One proton and five neutrons in the 0h11/2 shell with J = 0 and J = 1 pairing: bounds on the lowest T = 2 level

One proton and five neutrons occupy one j = 11/2 orbit, a finite basis of 24 states. In MeV,
H = −n₀ − 0.5 n₁,
where n_J counts the pairs of angular momentum J = 0, …, 11 (isospin 1 for even J, 0 for odd). Bound E, the lowest of the 462 levels with isospin T = 2 and any total spin I.

Bounds are rounded outwards (lower ones down, upper ones up), and the certificate's collected terms down. Gaps and percentages come from the printed numbers.

⟨H⟩ depends only on the mean n_J ≥ 0, so minimizing it under any conditions that every state obeys bounds E from below. There are 6·5/2 = 15 pairs, so E ≥ 15·(−1) = −15. Written as a sum over pairs, T² fixes Y = n₀ + n₂ + n₄ + n₆ + n₈ + n₁₀ at T(T + 1)/2 + 3·6·4/8 = 12. These sum rules give −13.50, at n₀ = 12 and n₁ = 3.

The square of the rank-k multipole operator (k = 1, …, 11) can't be negative. Recoupled into pairs, it is G_k = 6 + 2 Σ R_k(J) n_J ≥ 0, with R_k(J) = −12(−1)^J{11/2 11/2 J; 11/2 11/2 k} (a 6j symbol). The isovector one (k ≥ 1) is G′_k = 18 + 2 (Σ_(J even) − 3 Σ_(J odd)) R_k(J) n_J ≥ 0. The SO(5) quasi-spin Casimir gives n₀ = [(6 − v)(24 − v)/4 + t(t + 1) − 6]/12 at seniority v and reduced isospin t. State counting allows (v, t) = (2, 1), (2, 0), (4, 2), (4, 1) and (6, 2), with n₀ = 3/2, 4/3, 5/6, 1/2 and 0, so n₀ ≤ 3/2.

Of these 23 inequalities the minimum violates ten. Each step imposes the violated one that raises the bound most. Only the closest runners-up are named, and bounds come from the unrounded minima.
1. Imposing n₀ ≤ 3/2 gives E ≥ −3.00, at n₀ = 3/2, n₁ = 3 and n₂ = 21/2. In its place, G₅ (which was −21) would give −6.41, G₃ (which was −23) would give −6.66 and G₇ (which was −19) would give −6.82.
2. G′₁₁ = 18 − (1352078 n₀ + 3432198 n₁ + 817190 n₂ + 1470942 n₃ + 245157 n₄ + 302841 n₅ + 33649 n₆ + 26565 n₇ + 1771 n₈ + 759 n₉ + 23 n₁₀ + 3 n₁₁)/676039 is −12.9 there. Imposing G′₁₁ ≥ 0 gives E ≥ −2.98, at n₀ = 3/2, n₁ ≈ 2.95, n₁₀ = 21/2 and n₁₁ ≈ 0.0455. In its place, G₁ (which was −22) would give no gain, G₃ (which was −13) would give no gain and G₅ (which was −0.34) would give no gain.
3. G₃ = 6 − (6006 n₀ + 4998 n₁ + 3198 n₂ + 1006 n₃ − 1058 n₄ − 2450 n₅ − 2730 n₆ − 1722 n₇ + 294 n₈ + 2358 n₉ + 2574 n₁₀ − 2178 n₁₁)/3003 is −10.9 there. Imposing G₃ ≥ 0 gives E ≥ −2.97, at n₀ = 3/2, n₁ ≈ 2.92, n₆ ≈ 2.82, n₈ ≈ 7.68 and n₁₁ ≈ 0.0770. In its place, G₅ (which was −7.4) would give −2.98.
4. G₁ = 6 − (286 n₀ + 278 n₁ + 262 n₂ + 238 n₃ + 206 n₄ + 166 n₅ + 118 n₆ + 62 n₇ − 2 n₈ − 74 n₉ − 154 n₁₀ − 242 n₁₁)/143 is −4.77 there. Imposing G₁ ≥ 0 gives E ≥ −2.73, at n₀ = 3/2, n₁ ≈ 2.458, n₆ ≈ 5.491, n₁₀ ≈ 5.009 and n₁₁ ≈ 0.5416. In its place, G′₂ (which was −4.6) would give −2.96.
5. G₅ = 6 − (14586 n₀ + 8466 n₁ − 102 n₂ − 5950 n₃ − 5695 n₄ − 307 n₅ + 4953 n₆ + 4269 n₇ − 2445 n₈ − 5625 n₉ + 4851 n₁₀ − 1089 n₁₁)/7293 is −6.83 there. Imposing G₅ ≥ 0 gives E ≥ −2.61, at n₀ = 3/2, n₁ ≈ 2.20, n₆ ≈ 2.37, n₈ ≈ 6.45, n₁₀ ≈ 1.67 and n₁₁ ≈ 0.797. In its place, G₉ (which was −0.014) would give −2.73.
6. G₇ = 6 − (461890 n₀ + 100130 n₁ − 204782 n₂ − 132430 n₃ + 127585 n₄ + 135185 n₅ − 114855 n₆ − 107031 n₇ + 182055 n₈ − 102985 n₉ + 27775 n₁₀ − 3025 n₁₁)/230945 is −2.05 there. Imposing G₇ ≥ 0 gives E ≥ −2.38, at n₀ = 3/2, n₁ ≈ 1.76, n₂ ≈ 0.982, n₆ ≈ 2.42, n₈ ≈ 5.20, n₁₀ ≈ 1.89 and n₁₁ ≈ 1.24. In its place, G′₂ (which was −2.0) would give −2.55.
Now all 23 hold, and G′₁₁ is no longer tight. For a certificate, subtract the conditions with rounded multipliers, collect terms, and give all 15 pairs the lowest coefficient:
H ≥ H − 0.4142 (3/2 − n₀) − 0.03025 G₃ − 0.0625 G₁ − 0.116 G₅ − 0.1086 G₇ − 0.1953 (Y − 12)
≥ −0.1818 − 0.1464 n₀ − 0.1465 n₁ − 0.1465 n₂ − 0.0428 n₃ − 0.1466 n₄ + 0.1065 n₅ − 0.1465 n₆ + 0.0273 n₇ − 0.1465 n₈ − 0.1465 n₉ − 0.1465 n₁₀ − 0.1465 n₁₁
≥ −0.1818 − 15·0.1466 ≥ −2.39. The unrounded certificate, which isn't printed, proves the stronger −2.38.
Leaving out one group at a time, the linear program falls to −2.98 without the odd-rank G_k and to −2.80 without seniority, and can spare the G′_k or the even-rank G_k.

Trial states in this sector bound E from above. The best T = 2 vector in 520 determinants (40 ms), with n_J ≈ 1.32, 0.86, 0.71, 0.33, 1.29, 0.49, 2.06, 0.61, 2.91, 0.56, 3.71, 0.16, gives E ≤ −1.74. The best vector's excess of 0.65 MeV over −2.39 comes from the certificate's terms (multiplier times value in the unrounded state), led by 0.1086·1.61 for G₇ (27%), 0.2531·0.494 for n₅ (19%), 0.1739·0.605 for n₇ (16%), 0.116·0.882 for G₅ (16%) and 0.4142·0.181 for (3/2 − n₀) (12%). The other 10% is rounding and smaller terms.

For O of the form a†a†a† (T1) or a†a†a (T2), the three-body terms of O†O + OO† ≥ 0 cancel, which leaves 61 matrix conditions on the n_J, of size ≤ 12. Step 6 violates 16, above all T2 at rank 7/2 and isospin 1/2. That one implies −31 n₀ − 60 n₁ + 73 n₂ − n₃ + 13 n₄ + 12 n₅ + 21 n₆ + 82 n₇ − 15 n₈ + 59 n₉ + 8 n₁₀ − 20 n₁₁ ≥ 0, where step 6 has −117, and this cut alone gives −2.27. With all 61, a minimum (uncertified) has n_J ≈ 1.50, 1.25, 0.91, 0.00, 1.73, 0.00, 2.27, 0.11, 2.55, 0.50, 3.04, 1.14.
conditions | E ≥ | gap | time
sum rules | −13.50 | 784% | <1 ms
linear program | −2.38 | 43% | 2 ms
+ T1 | −2.38 | 43% | 30 ms
+ T2 | −2.13 | 26% | 90 ms
Gaps to the upper bound are shares of the 1.50 MeV of binding below −0.24, the mean energy of all T = 2 states. So −2.13 ≤ E ≤ −1.74 MeV, with the lower bound from the T2 row, whose own certificate isn't printed.

At fixed I, Σ J(J + 1) n_J is fixed too, and each spin gets its own two lower bounds and upper bound. Here are eight of them.
I | levels | linear program | + T1, T2 | E ≤
0 | 2 | −2.059 | −1.690 | −0.833
1 | 13 | −2.307 | −2.016 | −1.748
2 | 18 | −2.369 | −2.114 | −1.508
3 | 26 | −2.289 | −1.998 | −1.447
4 | 29 | −2.344 | −2.090 | −1.526
5 | 36 | −2.258 | −1.967 | −1.435
6 | 35 | −2.306 | −2.051 | −1.552
7 | 39 | −2.212 | −1.922 | −1.417
The lowest T = 2 level lies at or below −1.748. Run on all 24 possible spins, listed or not, the linear program leaves I ≤ 12 for it, the least bound among the rest being −1.741 at I = 13. Adding T1 and T2 leaves 1 ≤ I ≤ 11, the least bound among the rest being −1.692 at I = 14, where only the linear program was run. The least of all the spins' bounds, at I = 2, sharpens the result to E ≥ −2.114 MeV.